A stack of two layers of electrons

Fermions with the Coulomb interaction fill parallel planes, each with density 1/(πr_s²) and a neutralizing background in that plane, with no tunnelling. In Hartree units, we bound the ground-state energy per particle, ε, for d = 10, 20 and 50.

Layer | Height z | Charge | r_s | Flavours | Mass
1 | 0 | −1 | 30 | 2 | 0.5
2 | d | −1 | 15 | 2 | 1

Bounds on ε are rounded outwards (lower ones down, upper ones up). Gaps and the trial's gain come from the printed numbers.

A layer with ν flavours has kinetic energy at least t = 1/(ν m r_s²), and its Fermi sea has the exchange energy −8/(3π√ν r_s). From above, each layer is independently a sea, a polarized sea or a crystal (a polarized determinant of Gaussians on a triangular lattice). Let x be its share of the particles.

Layer | Share x | t | Exchange | Best state | Kinetic | Potential
1 | 1/5 | 0.00111 | −0.0200 | crystal | 0.00445 | −0.03313
2 | 4/5 | 0.00222 | −0.0400 | crystal | 0.00890 | −0.06627
So Σxt = 0.00200 and ε ≤ −0.0516.

From below (Onsager, Lieb–Narnhofer), smear each charge of layer i, and its background, over a ball of radius Rᵢ, and let zᵢⱼ be the layers' distances. By Newton's theorem that can only lower repulsion. The smeared energy is positive, once the self-energies 3x/(5R) are added. A sheet's potential is −2πn|z|, so unsmearing the backgrounds costs xᵢ⟨|zᵢⱼ + h − h′| − zᵢⱼ⟩/r_s,j² for each ordered pair of layers, h and h′ being heights in their balls. Within a layer that's 18xR/(35r_s²). For hollow shells 3/5 and 18/35 become 1/2 and 2/3.

d = 10 | 1 | 2
R | 17 | 15.1
R/r_s | 0.57 | 1.0
self-energy | 0.00706 | 0.03179
own background | 0.00194 | 0.02761
The overlap 1–2 (17 + 15.1 > 10) costs 0.00312. So ε ≥ 0.00200 − 0.03885 − 0.02955 − 0.00312, which certifies −0.0696.

d = 20 | 1 | 2
R | 22.4 | 15.8
R/r_s | 0.75 | 1.1
self-energy | 0.00536 | 0.03038
own background | 0.00256 | 0.02889
The overlap 1–2 (22.4 + 15.8 > 20) costs 0.00074. So ε ≥ 0.00200 − 0.03574 − 0.03145 − 0.00074, which certifies −0.0660.

d = 50 | 1 | 2
R | 32.4 | 16.2
R/r_s | 1.1 | 1.1
self-energy | 0.00370 | 0.02963
own background | 0.00370 | 0.02962
No two layers' balls overlap. So ε ≥ 0.00200 − 0.03333 − 0.03332, which certifies −0.0647.

ε ≥ | d = 10 | d = 20 | d = 50
equal shells | −0.0727 (R = 12.4) | −0.0694 (R = 13.6) | −0.0690 (R = 14.1)
unequal shells | −0.0726 | −0.0687 | −0.0673
unequal balls | −0.0696 | −0.0660 | −0.0647
best gap/0.0536, the trial's gain over Σxt | 34% | 27% | 24%